Raising a lower bound a few operators at a time: 4 electrons in 3 orbitals of thioformaldehyde with its C–H3 and C–H4 bonds stretched to 2.80 Å

Thioformaldehyde (CH₂S, SMILES C=S), with its C–H3 and C–H4 bonds stretched from 1.08 to 2.80 Å. It lies in the yz plane. Bond lengths in Å: C–S 1.60. We keep 4 electrons in 3 localized RHF/cc-pVDZ orbitals, and freeze the other 20. Filled in the mean field: 1 = πx(C–S), 2 = πy(C–S). Empty: 3 = πx*(C–S).

Let a_p and b_p remove an up and a down electron from orbital p, and E_pq = a_p†a_q + b_p†b_q. Then H = Σ h_pq E_pq + ½ Σ (pq|rs) (E_pq E_rs − δ_qr E_ps) is defined by these rounded integrals, with h_pq = h_qp and (pq|rs) = (qp|rs) = (rs|pq). Any others are set to zero. That can drop small repulsion integrals, apart from their mean field, which we add to h. With that and the rounding, this H is only a model of the active space. Energies are in millihartree.
h11 = −1616, h22 = −1615, h33 = −1277, h13 = 67
(11|11) = 421, (11|22) = 383, (11|33) = 388, (22|22) = 424, (22|33) = 354, (33|33) = 492
(12|12) = 19, (13|13) = 101, (23|23) = 10
(11|13) = −24, (22|13) = −24, (33|13) = 81
(12|23) = −5

E₀ is the lowest energy of this finite-basis H for N↑ = 2 up and N↓ = 2 down electrons. Write u_p = a_p†a_p and d_p = b_p†b_p for the occupations. ⟨H⟩ is linear in the moments, the expectation values of normal-ordered products, which make up the reduced density matrices (RDMs). As H is real, we can take the state to be real, so that a product and its adjoint have the same moment. We also average every state over exchanging up and down, so that ⟨d1⟩ = ⟨u1⟩ and so on. Minimizing ⟨H⟩ over all values of the moments that meet a chosen set of necessary conditions is a semidefinite program, and gives a lower bound (the variational 2-RDM method, or bootstrap).

The N-representability conditions that we impose are:
- Sum rules: ⟨(N↑ − 2)X⟩ = ⟨(N↓ − 2)X⟩ = 0, where X is 1, a_p†a_q or b_p†b_q.
- Products of occupations have the moments of some probability distribution over determinants. Any other moment has the box bounds ±0.5.
- The square O†O has ⟨O†O⟩ ≥ 0 for every real combination O of the operators in a chosen basis, so that their moment matrix ⟨A†B⟩ is positive semidefinite. It has a block for each way of changing N↑ and N↓, up to exchanging them: a†a (with b†b and 1), a†b, aa, ba, a†a†, a†b†, a and a†. Complete blocks give the P (pair), Q (hole pair) and G (particle–hole) conditions. With only two holes, Q alone would already be exact.

This H is small enough to diagonalize, so we do that first. To make a trial state, we take the main kets of the exact lowest state, and optimize and round their amplitudes. This trial state, which we don't normalize, gives an upper bound. In its kets, pq creates the singlet pair a_p†b_q† + a_q†b_p†, and pp creates a_p†b_p†.
ψ = 50|11 22⟩ − 8|22 33⟩ + 2|13 22⟩
Its energy is U ≈ −4139.715, and its correlation energy, counted from its first ket, is 16.7. The orbitals hold 1.95, 2.00 and 0.05 electrons. By the gap we mean U minus the lower bound, and by a gain or loss a rise or fall of the lower bound. We also solve with complete blocks beforehand, and use that bound and E₀ to judge our progress and decide when to stop.

We start with an empty basis. The bound is then −4613.

At each step we look for single operators or small groups that would rule out the current minimizer, and shortlist them, mainly by cheap estimates that use ψ. We try each candidate by solving again, and keep the one that raises the bound most per operator. Those that we show or work through are picked afterwards: the winner, and a sample that favours large gains and violations. Choices are made before rounding, and ties or very near ties are broken arbitrarily. Gains, losses and computed bounds follow from the rounded gaps, so a very small gain or loss shows as zero. Moments, matrix entries, weights and other diagnostics are each rounded from unrounded values, so they can disagree in the last digits, or show as zero when small. Numbers are computed in floating point unless they are called proved. Proved bounds are rounded outwards, and the windows between them come from the printed numbers, as do percentages. By the minimizer we mean the optimal moments, taken near their analytic centre if they aren't unique.

The dual solution is a certificate: it writes ⟨H⟩ as the bound plus nonnegative terms, such as weighted squares. A term's slack is its value in ψ, so the slacks add up to the gap and show where the bound, or ψ, falls short. In a tight certificate, an operator's square can therefore have a large weight only if the operator nearly annihilates ψ. A certificate's split into squares isn't unique, so squares that we quote in different places can come from different splits.

Step 1. The gap is 473. We try 22 candidates, and show 8.
(a) The minimizer has ⟨a1†b3†b1a3⟩ = −0.5 (0.00 in ψ; coefficient 202 in ⟨H⟩, counting every term with this moment), ⟨u1⟩ = 1, ⟨u3⟩ = 0 and ⟨u1d3⟩ = 0. For O = a1†b3† + a3†b1†,
⟨O†O⟩ = 2[1 − ⟨u1⟩ − ⟨u3⟩ + ⟨u1d3⟩] + 2⟨a1†b3†b1a3⟩ = 0.00 − 1.00 = −1.00, against 0.01 in ψ.
Adding a1†b3† and a3†b1† would constrain ⟨a1†b3†b1a3⟩, whose box-bound term has slack 101. They gain 101.
(b) The minimizer has ⟨d3a1†a3⟩ = −0.5 (−0.01 in ψ; coefficient 324 in ⟨H⟩) and ⟨u1u3⟩ = 0. For O = a1†a3 + d3,
⟨O†O⟩ = [⟨u3⟩ − ⟨u1u3⟩] + ⟨u3⟩ + 2⟨d3a1†a3⟩ = 0.00 + 0.00 − 1.00 = −1.00, against 0.04 in ψ.
Adding a1†a3 and d3 would constrain ⟨d3a1†a3⟩, whose box-bound term has slack 207. They gain 210.
Gains from other candidates: a1†b1, a1†b3 and a3†b3 → 311; a1†b3, a2†b2 and a3†b3 → 230; a1†b3 and a3†b3 → 210; b1a3 and b3a3 → 210; a1†b2† and a2†b1† → 19; a1†b3†, a2†b2† and a3†b1† → 111.
We keep a1†a3 and d3. Since a1†a3 takes an electron from the nearly empty πx*(C–S), it nearly annihilates ψ, and its square averages to only 0.026 there. The new certificate has a1†a3 in the square of a1†a3 + 0.79 d3, with weight 266.

In tables, O combines the new operators, and perhaps some already in the basis, so that its square has a negative average at the minimizer.

Step 2. The gap is 263.3. We try 22 candidates, and show 10.
Terms with most slack, taking at most one from each block: 202(0.5 + ⟨a1†b3†b1a3⟩) has 101; 202(0.5 + ⟨a1†b1†b3a3⟩) has 70.
The off-diagonal moments that lower the minimizer's energy most, relative to ψ, are ⟨a1†b3†b1a3⟩ = −0.5 (0.00 in ψ; coefficient 202 in ⟨H⟩), ⟨a1†b1†b3a3⟩ = −0.5 (−0.16 in ψ; coefficient 202 in ⟨H⟩), ⟨a1†b2†b1a2⟩ = −0.5 (0.00 in ψ; coefficient 38 in ⟨H⟩) and ⟨a1†b1†b2a2⟩ = −0.5 (0.00 in ψ; coefficient 38 in ⟨H⟩).
The minimizer has ⟨a1†b3†b1a3⟩ = −0.5 (0.00 in ψ; coefficient 202 in ⟨H⟩), ⟨u1⟩ = 1, ⟨u3⟩ = 0 and ⟨u1d3⟩ = 0. For O = a1†b3† + a3†b1†,
⟨O†O⟩ = 2[1 − ⟨u1⟩ − ⟨u3⟩ + ⟨u1d3⟩] + 2⟨a1†b3†b1a3⟩ = 0.00 − 1.00 = −1.00, against 0.01 in ψ.
Adding a1†b3† and a3†b1† would constrain ⟨a1†b3†b1a3⟩, whose box-bound term has slack 101. They gain 47.0.
Other candidates:
add | O | ⟨O†O⟩ | in ψ | gain
b1†b3 | a1†a3 + b1†b3 | −1.0 | 0.06 | 101.0
b3†b1 | a1†a3 + 0.4 b3†b1 | −0.24 | 0.058 | 39.0
a1†b1, a2†b2 | a1†b1 − a2†b2 | −1.0 | <0.01 | 19.0
a1†b1, a3†b3 | a1†b1 − a3†b3 | −1.0 | 0.01 | 47.0
b1a1, b2a2, b3a3 | b3a3 + 0.5 b1a1 + 0.5 b2a2 | −0.75 | 0.36 | 76.5
b3a1, b2a2, b1a3 | b3a1 + b1a3 − 0.6 b2a2 | −1.8 | 0.37 | 56.8
b3a1, b1a3 | b3a1 + b1a3 | −1.0 | 0.01 | 47.0
a1†b1†, a2†b2†, a3†b3† | a1†b1† + a2†b2† + 0.6 a3†b3† | −1.8 | 0.19 | 92.1
a1†b3†, a2†b2†, a3†b1† | a1†b3† − a2†b2† + a3†b1† | −3.0 | 0.01 | 57.0
We keep b1†b3, which moves an electron from πx*(C–S) to πx(C–S). Since b1†b3 takes an electron from the nearly empty πx*(C–S), it nearly annihilates ψ, and its square averages to only 0.026 there. The new certificate has b1†b3 in the square of a1†a3 + 0.83 d3 + 0.55 b1†b3, with weight 184, and its cross terms with b1†b3 supply all of the coefficient 202 of ⟨a1†b3†b1a3⟩ in ⟨H⟩.

Step 3. The gap is 162.3. We try 22 candidates, and show 12.
Terms with most slack: 202(0.5 + ⟨a1†b1†b3a3⟩) has 70; 38(0.5 + ⟨a1†b2†b1a2⟩) has 19; 38(0.5 + ⟨a1†b1†b2a2⟩) has 19.
(a) The minimizer has ⟨a1†b1†b3a3⟩ = −0.5 (−0.16 in ψ; coefficient 202 in ⟨H⟩), ⟨u1⟩ = 1, ⟨u3⟩ = 0 and ⟨u1u3⟩ = 0. For O = a1†a3 + 0.4 b3†b1,
⟨O†O⟩ = [⟨u3⟩ − ⟨u1u3⟩] + 0.16[⟨u1⟩ − ⟨u1u3⟩] + 0.8⟨a1†b1†b3a3⟩ = 0.00 + 0.16 − 0.40 = −0.24, against 0.058 in ψ.
Adding b3†b1 would constrain ⟨a1†b1†b3a3⟩, whose box-bound term has slack 70. It gains 33.9.
(b) The minimizer has ⟨a1†b1†b2a2⟩ = −0.5 (0.00 in ψ; coefficient 38 in ⟨H⟩), ⟨a2†b2†b3a3⟩ = −0.5 (0.00 in ψ; coefficient 20 in ⟨H⟩), ⟨u2⟩ = 1, ⟨u1d1⟩ = 1, ⟨u2d2⟩ = 1 and ⟨u3d3⟩ = 0. For O = a1†b1† + a2†b2† + 0.6 a3†b3†,
⟨O†O⟩ = [1 − 2⟨u1⟩ + ⟨u1d1⟩] + [1 − 2⟨u2⟩ + ⟨u2d2⟩] + 0.36[1 − 2⟨u3⟩ + ⟨u3d3⟩] + 2⟨a1†b1†b2a2⟩ + 1.2⟨a1†b1†b3a3⟩ + 1.2⟨a2†b2†b3a3⟩ = 0.00 + 0.00 + 0.36 − 1.00 − 0.60 − 0.60 = −1.84, against 0.19 in ψ.
Adding a1†b1†, a2†b2† and a3†b3† would constrain ⟨a1†b1†b3a3⟩, ⟨a1†b1†b2a2⟩ and ⟨a2†b2†b3a3⟩, whose box-bound terms have slack 70 + 19 + 10 = 99. They gain 85.5.
Gains from other candidates: a2†a1 and b1†b2 → 19.0; a2†a1 and b2†b1 → 19.0; a3†a1 → 61.5; a1†b2 and a2†b1 → 19.0; a1†b3 and a3†b1 → 56.5; b1a1 and b3a3 → 56.5; a1†b1† and a3†b3† → 56.5; a1†b2† and a2†b1† → 19.0; a2†b1† and a3†b2† → 10.0; a2†b3† and a3†b2† → 10.0.
We keep a3†a1, which moves an electron from πx(C–S) to πx*(C–S). To see why b1†b3 and a3†a1 go together, note that b1†b3|22 33⟩ = a3†a1|11 22⟩. These kets have amplitudes −8 and 50 in ψ, so they cancel in b1†b3 + 0.16 a3†a1. Its square averages to 0.0016 in ψ, against 0.026 for b1†b3 alone. The new certificate has a3†a1 in the square of b1†b3 + 0.79 d3 + 0.44 a1†a3 + 0.39 a3†a1, with weight 258, and its cross terms with a3†a1 supply all of the coefficient 202 of ⟨a1†b1†b3a3⟩ in ⟨H⟩.

Step 4. The gap is 100.8. We try 22 candidates, and show 12.
(a) The minimizer has ⟨a1†b2†b3a2⟩ = 0.5 (0.00 in ψ; coefficient −20 in ⟨H⟩), ⟨a1†b2†b1a2⟩ = −0.5 (0.00 in ψ; coefficient 38 in ⟨H⟩), ⟨a2†b3†b2a3⟩ = −0.5 (0.00 in ψ; coefficient 20 in ⟨H⟩), ⟨u1⟩ = 0.90, ⟨u3⟩ = 0.10, ⟨u1u2⟩ = 0.90, ⟨u2u3⟩ = 0.10, ⟨a1†a3⟩ = −0.02 and ⟨u2a1†a3⟩ = −0.02. For O = a2†a1 − a2†a3 + b2†b1 − b2†b3,
⟨O†O⟩ = 2[⟨u1⟩ − ⟨u1u2⟩] + 2[⟨u3⟩ − ⟨u2u3⟩] − 4[⟨a1†a3⟩ − ⟨u2a1†a3⟩] + 2⟨a1†b2†b1a2⟩ − 4⟨a1†b2†b3a2⟩ + 2⟨a2†b3†b2a3⟩ = 0.00 + 0.00 + 0.00 − 1.00 − 2.00 − 1.00 = −4.00, against 0 in ψ.
Adding a2†a1, a2†a3, b2†b1 and b2†b3 would constrain ⟨a1†b2†b1a2⟩, ⟨a1†b2†b3a2⟩ and ⟨a2†b3†b2a3⟩, whose box-bound terms have slack 19 + 10 + 10 = 39. They gain 39.0.
(b) The minimizer has ⟨a1†b1†b2a2⟩ = −0.5 (0.00 in ψ; coefficient 38 in ⟨H⟩), ⟨u2⟩ = 1, ⟨u1d1⟩ = 0.81 and ⟨u2d2⟩ = 1. For O = a1†b1† + a2†b2†,
⟨O†O⟩ = [1 − 2⟨u1⟩ + ⟨u1d1⟩] + [1 − 2⟨u2⟩ + ⟨u2d2⟩] + 2⟨a1†b1†b2a2⟩ = 0.01 + 0.00 − 1.00 = −0.99, against 0.02 in ψ.
Adding a1†b1† and a2†b2† would constrain ⟨a1†b1†b2a2⟩, whose box-bound term has slack 19. They gain 19.0.
Gains from other candidates: a2†a1, a2†a3 and b2†b1 → 29.0; a2†a1 and b2†b1 → 19.0; a2†a1, b2†b1 and b2†b3 → 29.0; a2†a3 and b2†b1 → 10.0; a1†b1 and a2†b2 → 18.8; a1†b1, a2†b2 and a3†b3 → 28.8; a1†b2 and a2†b1 → 18.8; a1†b2† and a2†b1† → 19.0; a1†b2†, a2†b1†, a2†b3† and a3†b2† → 39.0; a2†b3† and a3†b2† → 10.0.
We keep a2†a1, a2†a3, b2†b1 and b2†b3.

Step 5. The gap is 61.8. We try 23 candidates, and show 7.
Terms with most slack: 38(0.5 + ⟨a1†b1†b2a2⟩) has 19; the square of b1†b3 + 0.9 d3 + 0.54 a1†a3 + 0.4 a3†a1 with weight 234 has 18.
Off the diagonal, the energy is lowered most by ⟨d3a1†a3⟩ = −0.09 (−0.01 in ψ; coefficient 324 in ⟨H⟩), ⟨a1†b1†b3a3⟩ = −0.28 (−0.16 in ψ; coefficient 202 in ⟨H⟩), ⟨a1†b1†b2a2⟩ = −0.5 (0.00 in ψ; coefficient 38 in ⟨H⟩) and ⟨a1†a3⟩ = −0.02 (0.03 in ψ; coefficient 268 in ⟨H⟩).
The minimizer has ⟨a1†b1†b2a2⟩ = −0.5 (0.00 in ψ; coefficient 38 in ⟨H⟩), ⟨u1⟩ = 0.90, ⟨u2⟩ = 1 and ⟨u1u2⟩ = 0.90. For O = b2†b1 + 0.9 a1†a2,
⟨O†O⟩ = [⟨u1⟩ − ⟨u1u2⟩] + 0.81[⟨u2⟩ − ⟨u1u2⟩] + 1.8⟨a1†b1†b2a2⟩ = 0.00 + 0.08 − 0.90 = −0.82, against 0.021 in ψ.
Adding a1†a2 would constrain ⟨a1†b1†b2a2⟩ and ⟨a1†b3†b2a2⟩, whose box-bound terms have slack 19 + 10 = 29. It gains 28.7.
Other candidates:
add | O | ⟨O†O⟩ | in ψ | gain
u3 | b1†b3 + 0.7 u3 + 0.3 a3†a1 | −0.082 | 0.039 | 0.8
b1†b2 | a2†a1 + 0.9 b1†b2 | −0.82 | 0.021 | 28.7
a1†b2, a2†b1 | a2†b1 − 0.9 a1†b2 | −0.82 | 0.021 | 18.8
a1†b1†, a2†b2† | a1†b1† + a2†b2† | −1.0 | 0.02 | 19.0
a1†b1†, a2†b2†, a3†b1† | a2†b2† + 0.8 a1†b1† − 0.7 a3†b1† | −1.5 | 0.01 | 28.9
a2†b2†, a3†b1† | a2†b2† − 0.9 a3†b1† | −0.82 | 0.001 | 9.9
We keep a1†a2, which moves an electron from πy(C–S) to πx(C–S).

Step 6. The gap is 33.1. We try 22 candidates, and show 7.
Off the diagonal, the energy is lowered most by ⟨d3a1†a3⟩ = −0.09 (−0.01 in ψ; coefficient 324 in ⟨H⟩), ⟨a1†b1†b3a3⟩ = −0.28 (−0.16 in ψ; coefficient 202 in ⟨H⟩), ⟨a1†a3⟩ = −0.02 (0.03 in ψ; coefficient 268 in ⟨H⟩) and ⟨a2†b2†b3a3⟩ = −0.5 (0.00 in ψ; coefficient 20 in ⟨H⟩).
The minimizer has ⟨d3a1†a3⟩ = −0.0929 (−0.01 in ψ; coefficient 324 in ⟨H⟩), ⟨u1⟩ = 0.90, ⟨u2⟩ = 1.00, ⟨u3⟩ = 0.0983, ⟨u1u3⟩ = 0.001, ⟨u2u3⟩ = 0.097 and ⟨d2a1†a3⟩ = 0.023. For O = d3 + 0.9 a1†a3 + 0.1 a3†a1 − 0.1 d2,
⟨O†O⟩ = ⟨u3⟩ + 0.81[⟨u3⟩ − ⟨u1u3⟩] + 0.01[⟨u1⟩ − ⟨u1u3⟩] + 0.01⟨u2⟩ + 2⟨d3a1†a3⟩ − 0.2⟨u2u3⟩ − 0.2⟨d2a1†a3⟩ = 0.1961 (diagonal) − 0.2098 (cross terms) = −0.0137, against 0.043 in ψ.
Adding d2 gains 0.0.
Other candidates:
add | O | ⟨O†O⟩ | in ψ | gain
b3†b2 | a2†a3 + 0.4 b3†b2 | −0.25 | 0.16 | 9.1
a3†a2 | b2†b3 + 0.4 a3†a2 | −0.25 | 0.16 | 9.1
a1†b3, a3†b3 | a1†b3 − 0.6 a3†b3 | −0.076 | 0.018 | 13.2
a2†b3, a3†b2 | a2†b3 − 0.4 a3†b2 | −0.26 | 0.16 | 9.6
b3a1, b2a2, b3a3 | b3a3 + 0.4 b2a2 + 0.3 b3a1 | −0.29 | 0.18 | 22.6
b2a2, b3a3 | b3a3 + 0.4 b2a2 | −0.24 | 0.18 | 9.3
We keep b3†b2, which moves an electron from πy(C–S) to πx*(C–S). The new certificate has b3†b2 in the square of a2†a3 − 0.14 a2†a1 + 0.08 b2†b3 + 0.07 b3†b2 + …, with weight 135, and its cross terms with b3†b2 supply all of the coefficient 20 of ⟨a2†b2†b3a3⟩ in ⟨H⟩.

If a square averages to −v at the minimizer, forcing it up to zero should raise the bound by about kv²/2, where k is its stiffness. A new operator often gains more than that, since it allows other squares too. One extra solve gives the stiffness of every square: 1/k = gᵀ(∇²Φ)⁻¹g, where g is the gradient of that average with respect to the independent moments, and Φ = −μ Σ log det is the interior-point solver's barrier, summed over the blocks and scalar inequalities, at the central path's point with μ = gap/200. These estimates can be a poor guide, so we leave them out at steps where box bounds account for much of the gap, and out of a step's table, or its set of worked examples, if that has an estimate far above the gap.

Step 7. The gap is 23.97. We try 22 candidates, and show 10.
Terms with most slack: the square of b1†b3 + 0.89 d3 + 0.55 a1†a3 + 0.41 a3†a1 with weight 231 has 19.
(a) The minimizer has ⟨d3a1†a3⟩ = −0.095 (−0.01 in ψ; coefficient 324 in ⟨H⟩), ⟨u1d3⟩ = 0.10 (0.00 in ψ), ⟨u3⟩ = 0.102 and ⟨u3d3⟩ = 0. For O = a1†b3 − 0.6 a3†b3,
⟨O†O⟩ = [⟨u3⟩ − ⟨u1d3⟩] + 0.36[⟨u3⟩ − ⟨u3d3⟩] + 1.2⟨d3a1†a3⟩ = 0.002 + 0.037 − 0.114 = −0.075, against 0.018 in ψ.
Adding a1†b3 and a3†b3 would give the enlarged matrix the lowest eigenvalue −0.057, whose eigenvector's square has stiffness 11000, which suggests a gain of 18. They gain 13.38.
(b) The minimizer has ⟨a1†b1†b3a3⟩ = −0.28 (−0.16 in ψ; coefficient 202 in ⟨H⟩) and ⟨u1d1⟩ = 0.81. For O = b3a3 + 0.3 b1a1,
⟨O†O⟩ = ⟨u3d3⟩ + 0.09⟨u1d1⟩ + 0.6⟨a1†b1†b3a3⟩ = 0.000 + 0.073 − 0.168 = −0.095, against 0.019 in ψ.
Adding b1a1 and b3a3 would give eigenvalue −0.088 and stiffness 4400, so we expect 17. They gain 10.16.
Gains from other candidates: u3 → 0.87; d2 → 0.00; b3†b1 → 1.51; a1†b3 and a3†b1 → 10.20; a1†b3, a3†b1 and a3†b3 → 18.62; b3a1 and b3a3 → 12.85; a1†b1† and a2†b2† → 0.44; a1†b1† and a3†b3† → 10.24.
We keep a1†b3 and a3†b3. The new certificate has a1†b3 in the square of a1†b3 − 0.66 a3†b3, with weight 243, and its cross terms with a1†b3 supply all of the coefficient 324 of ⟨d3a1†a3⟩ in ⟨H⟩.

Step 8. The gap is 10.59. We try 22 candidates, and show 9.
Terms with most slack: the square of b1†b3 + 0.26 a1†a3 + 0.26 a3†a1 + 0.24 d3 with weight 381 has 5.7; the square of a1†b3 − 0.66 a3†b3 with weight 243 has 4.2.
add | lowest eigenvector of the enlarged matrix | eigenvalue −v | eigenvector's square in ψ | k | kv²/2 | gain
a3†a2 | 0.8 b2†b3 − 0.6 b2†b1 − 0.2 a1†a2 + 0.05 a3†a2 + … | −0.0016 | 0.0038 | 5000 | 0.01 | 0.00
b1†b2 | 0.8 a2†a3 − 0.6 a2†a1 − 0.2 b1†b2 − 0.2 b2†b1 + … | −0.0016 | 0.0037 | 5300 | 0.01 | 0.02
b3†b1 | 0.8 a1†a3 + 0.5 b1†b3 + 0.4 d3 + 0.2 b3†b1 + … | −0.016 | 0.015 | 88 | 0.01 | 0.47
a3†b1 | 0.9 a1†b3 − 0.3 a3†b3 − 0.2 a3†b1 | −0.047 | 0.0085 | 120 | 0.13 | 5.24
b1a1, b3a1, b3a3 | 0.9 b3a3 + 0.3 b3a1 + 0.2 b1a1 | −0.049 | 0.0091 | 32 | 0.04 | 5.12
b1a1, b1a3, b3a3 | 0.9 b3a3 + 0.3 b1a3 + 0.2 b1a1 | −0.049 | 0.0091 | 32 | 0.04 | 5.12
b1a1, b3a3 | b3a3 + 0.2 b1a1 | −0.041 | 0.0086 | 4900 | 4.1 | 5.12
a1†b1†, a3†b3† | a1†b1† + 0.3 a3†b3† | −0.041 | 0.0088 | 4900 | 4.1 | 5.36
a2†b2†, a3†b3† | a2†b2† + 0.06 a3†b3† | −0.0029 | 0.0032 | 49000 | 0.21 | 0.43
We keep a3†b1, which moves an electron from πx(C–S) to πx*(C–S) and flips its spin. Note that a1†b3|22 33⟩ = −a3†b1|11 22⟩. These kets have amplitudes −8 and 50 in ψ, so they cancel in a1†b3 − 0.16 a3†b1. Its square averages to 0 in ψ, against 0.025 for a1†b3 alone. The new certificate has a3†b1 in the square of a1†b3 − 0.2 a3†b1, with weight 258, and its cross terms with a3†b1 supply 105 of the coefficient 202 of ⟨a1†b1†b3a3⟩ in ⟨H⟩.

Step 9. The gap is 5.35. We try 22 candidates, and show 9.
(a) The minimizer has ⟨d1a1†a3⟩ = 0.12 (0.04 in ψ; coefficient −96 in ⟨H⟩), ⟨a1†a3⟩ = 0.10 (0.03 in ψ; coefficient 268 in ⟨H⟩), ⟨a1†b3†b1a3⟩ = −0.012 (0.002 in ψ; coefficient 202 in ⟨H⟩), ⟨u1⟩ = 0.954, ⟨u3⟩ = 0.057, ⟨u1d1⟩ = 0.947, ⟨u1d3⟩ = 0.02, ⟨u3d3⟩ = 0.039 and ⟨d3a1†a3⟩ = −0.03. For O = a1†b1 − 0.9 a3†b3 + 0.2 a3†b1,
⟨O†O⟩ = [⟨u1⟩ − ⟨u1d1⟩] + 0.81[⟨u3⟩ − ⟨u3d3⟩] + 0.04[⟨u1⟩ − ⟨u1d3⟩] + 1.8⟨a1†b3†b1a3⟩ − 0.4⟨d1a1†a3⟩ − 0.36[⟨a1†a3⟩ − ⟨d3a1†a3⟩] = 0.007 + 0.015 + 0.037 − 0.022 − 0.048 − 0.047 = −0.058, against 0.015 in ψ.
Adding a1†b1 would give eigenvalue −0.033 and stiffness 990, so we expect 0.54. It gains 4.39.
(b) The minimizer has ⟨a1†b3†b1a3⟩ = −0.0122 (0.002 in ψ; coefficient 202 in ⟨H⟩), ⟨a1†b1†b3a3⟩ = −0.191 (−0.16 in ψ; coefficient 202 in ⟨H⟩), ⟨u1u3⟩ = 0.0112 (0.000 in ψ) and ⟨u3⟩ = 0.0570. For O = a1†a3 + b1†b3 + 0.2 a3†a1 + 0.2 b3†b1,
⟨O†O⟩ = 2[⟨u3⟩ − ⟨u1u3⟩] + 0.08[⟨u1⟩ − ⟨u1u3⟩] + 2.08⟨a1†b3†b1a3⟩ + 0.8⟨a1†b1†b3a3⟩ = 0.0916 + 0.0754 − 0.0254 − 0.1528 = −0.0112, against 0.010 in ψ.
Adding b3†b1 would give eigenvalue −0.0066 and stiffness 77000, so we expect 1.7. It gains 0.90.
Gains from other candidates: the constant → 3.85; u2 → 0.00; u3 → 0.88; b3a1, b1a3 and b3a3 → 3.22; a1†b2† and a2†b1† → 0.10; a1†b3†, a3†b1† and a3†b3† → 4.78; a1†b3† and a3†b3† → 1.10.
We keep a1†b1, which flips the spin in πx(C–S). Note that a1†b1|13 22⟩ = −a3†b1|11 22⟩. These kets have amplitudes 2 and 50 in ψ, so they cancel in a1†b1 + 0.04 a3†b1. Its square averages to 0 in ψ, against 0.0016 for a1†b1 alone. The new certificate has a1†b1 in the square of a1†b1 − 0.32 a3†b3 − 0.08 a1†b3 + 0.08 a3†b1, with weight 321.

Step 10. The gap is 0.964. We try 23 candidates, and show 13.
Slack in each block or other part of the certificate, leaving out any that rounds to zero: a†a 0.89, a†b 0.07.
Terms with most slack: the square of a2†a3 − 0.09 a2†a1 + 0.08 b2†b3 + 0.07 b3†b2 + … with weight 150 has 0.65.
(a) The minimizer has ⟨a2†b2†b3a3⟩ = −0.06 (0.00 in ψ; coefficient 20 in ⟨H⟩) and ⟨u2d2⟩ = 0.991 (1.000 in ψ). For A = a2†b2† and B = a3†b3†,
⟨A†A⟩ = 1 − 2⟨u2⟩ + ⟨u2d2⟩ = 0
⟨A†B⟩ = ⟨a2†b2†b3a3⟩ = −0.064, ⟨B†B⟩ = 1 − 2⟨u3⟩ + ⟨u3d3⟩ = 0.97
So O = A + 0.07B has ⟨O†O⟩ = −0.0042, against 0.0048 in ψ.
Adding a2†b2† and a3†b3† would give eigenvalue −0.0042 and stiffness 46000, so we expect 0.41. They gain 0.629.
(b) The minimizer has ⟨u1u3⟩ = 0.0043 (0.000 in ψ), ⟨a1†b1†b3a3⟩ = −0.1630 (−0.156 in ψ; coefficient 202 in ⟨H⟩), ⟨u1⟩ = 0.972, ⟨u2⟩ = 1.00, ⟨u3⟩ = 0.0319, ⟨u2a1†a3⟩ = 0.04 and ⟨d2a1†a3⟩ = 0.040. For O = b1†b3 + 0.17 a3†a1 − 0.05 u2,
⟨O†O⟩ = [⟨u3⟩ − ⟨u1u3⟩] + 0.0289[⟨u1⟩ − ⟨u1u3⟩] + 0.0025⟨u2⟩ + 0.34⟨a1†b1†b3a3⟩ − 0.1⟨d2a1†a3⟩ − 0.017⟨u2a1†a3⟩ = 0.02760 + 0.02797 + 0.00250 − 0.05542 − 0.00400 − 0.00068 = −0.00203, against 0.00038 in ψ.
Adding u2 would give eigenvalue −0.0021 and stiffness 200000, so we expect 0.44. It gains 0.241.
(c) The minimizer has ⟨a2†b2†b3a3⟩ = −0.06 (0.00 in ψ; coefficient 20 in ⟨H⟩). For A = a2†a3, B = b1†b2 and C = b3†b2,
⟨A†A⟩ = ⟨u3⟩ − ⟨u2u3⟩ = 0.00426
⟨A†B⟩ = ⟨a1†b3†b2a2⟩ = 0.0053, ⟨B†B⟩ = ⟨u2⟩ − ⟨u1u2⟩ = 0.028
⟨A†C⟩ = ⟨a2†b2†b3a3⟩ = −0.0639, ⟨B†C⟩ = −⟨u2a1†a3⟩ = −0.040, ⟨C†C⟩ = ⟨u2⟩ − ⟨u2u3⟩ = 0.968
So O = A − 0.1B + 0.06C has ⟨O†O⟩ = −0.00022, against 0.0042 in ψ.
Adding b1†b2 would give eigenvalue −0.0012 and stiffness 95000, so we expect 0.068. It gains 0.048.
Gains from other candidates: the constant → 0.222; u1 → 0.214; d1 → 0.220; d2 → 0.223; b3†b1 → 0.149; a2†b3 and a3†b2 → 0.316; b1a1, b2a2 and b3a3 → 0.319; a1†b1†, a1†b3† and a2†b2† → 0.483; a1†b1†, a2†b2† and a3†b3† → 0.837; a1†b3† and a3†b1† → 0.165.
We keep a2†b2† and a3†b3†.

With 16 operators added, the bound is −4140.050 and the gap is 0.335. We stop here, because little is left to gain in this way.

To judge what completing one block would gain, we can add up kv²/2 over the negative eigenvectors that it would have at the last minimizer:
block | lowest eigenvalue | Σ kv²/2 | gain
a†a | −0.00017 | 0.010 | 0.009
a†b | −0.00016 | 0.008 | 0.009
aa | 0.0005 | 0 | 0.000
ba | 0 | 0 | 0.000
a†a† | 0 | 0 | 0.000
a†b† | −0.0070 | 0.25 | 0.213
Completing every block, which gives all of P, Q and G, would leave a gap of 0.122. Adding the T1 and T2 conditions as well, ⟨O†O + OO†⟩ ≥ 0 for every cubic O, would leave 0.122.

To see which of the first 9 choices still matter, we take each out of the final basis in turn:
operators | gain when added | loss if removed now
a1†a3, d3 | 210 | 0.000
b1†b3 | 101.0 | 0.000
a3†a1 | 61.5 | 0.000
a2†a1, a2†a3, b2†b1, b2†b3 | 39.0 | 61.4
a1†a2 | 28.7 | 19.39
b3†b2 | 9.1 | 0.007
a1†b3, a3†b3 | 13.38 | 23.07
a3†b1 | 5.24 | 9.82
a1†b1 | 4.39 | 3.71

A cheaper search takes the candidate with the highest score per operator at each step, without trying the others. Let −v be the lowest eigenvalue that the candidate's block would have at the minimizer, and s the average in ψ of that eigenvector's square. From the same start, each score picks up to 13 operators, and stops sooner if it finds no candidate that fits. These are its picks, and the gap after each:
By the violation v: a1†b3, a2†b2 and a3†b3 → 243.3; a1†b1 → 123.3; a1†b1†, a2†b2† and a3†b3† → 12.30; a1†b3† → 2.280; a3†b1 → 0.122.
By the relative violation v/(v + s): a2†a1 and b2†b1 → 454; a2†a3 → 444; b2†b3 → 434; a1†a2 → 405; b3†b2 → 396; a2†b1 and a2†b3 → 396; a3†b2 → 395; a1†b2† and a2†b1† → 395; a1†b1 and a3†b3 → 294.5.
By their product v²/(v + s): b3a1, b1a3 and b3a3 → 162.3; b2a2 → 143.3; a1†b2†, a2†b1†, a2†b3† and a3†b2† → 104.3; a1†b1† and a2†b2† → 85.3; a3†b3† → 1.309; a1†b3† → 0.166; a3†b1† → 0.122.
The search above left 5.35 after 13 operators.

For a proof in whole numbers, we take the conditions that we chose, and leave out operators or split blocks wherever that loses little. We then search for whole numbers near their sum-of-squares certificate for 40⟨H⟩, by lattice reduction and simulated annealing, having found nothing good enough for 20⟨H⟩. Each Gram matrix Z below is given by its lower triangle. It is positive semidefinite, since in Gaussian elimination every pivot is positive, and so Σ Z_AB ⟨A†B⟩ ≥ 0.

b2†b1: 4938
b2†b3: −2505 1489
a2†a3: −9 400 1213
a2†a1: 760 −391 10 183
a1†a2: 760 −400 0 104 139
b3†b2: 0 13 33 0 0 1
Pivots: 4938, 218, 496, 65, 16, 0.04

a1†b3: 26580
a1†b1: −985 13550
a3†b3: −9385 −4040 8231
a3†b1: −4040 985 985 674
Pivots: 26580, 13513, 3493, 0.02

a2†b2†: 16859
a3†b3†: 367 8
Pivots: 16859, 0.01

Sum rules: (N↑ − 2)(−8030 a1†a3 − 3840 b1†b3)
Subtract the averages of all these from 40⟨H⟩. For example, these coefficients of 40⟨H⟩ split as follows:
⟨a1†a3⟩: 10720 = −4990 (a†a) + 15710 (sum rules)
⟨d1a1†a3⟩: −3840 = −3840 (sum rules)
⟨u2a1†a3⟩: −3040 = 4990 (a†a) − 8030 (sum rules)
⟨d2a1†a3⟩: −3840 = −3840 (sum rules)
⟨a1†b1†b3a3⟩: 8080 = 8080 (a†b)
⟨d3a1†a3⟩: 12960 = 16800 (a†b) − 3840 (sum rules)
The part of the remainder that has only occupations is −16867 − 148625⟨u1⟩ − 95622⟨u2⟩ − 139657⟨u3⟩ + 34380⟨u1u2⟩ + 22960⟨u1u3⟩ + 30390⟨u1d1⟩ + 30640⟨u1d2⟩ + 58294⟨u1d3⟩ + 30223⟨u2u3⟩ + 101⟨u2d2⟩ + 28320⟨u2d3⟩ + 27903⟨u3d3⟩.
Its values on determinants, each averaged with its image under the exchange of up and down, are −165603 on u1u2d1d2, −165602 on u1u3d1d3, −165600.5 on u1u2d2d3, −165599 on u2u3d2d3, −165526 on u1u3d2d3 and −165444.5 on u1u2d1d3.
Every other moment cancels.
So E₀ ≥ −165603/40. The computed bound was −4140.050, so this shorter proof gives up 0.025.

With the trial state, we have proved −4140.075 ≤ E₀ ≤ −4139.715, a window of 0.360, or 2.2% of ψ's correlation energy. Our earlier diagonalization gave E₀ ≈ −4139.837, so the lower bound is off by 0.238 and the upper by 0.122.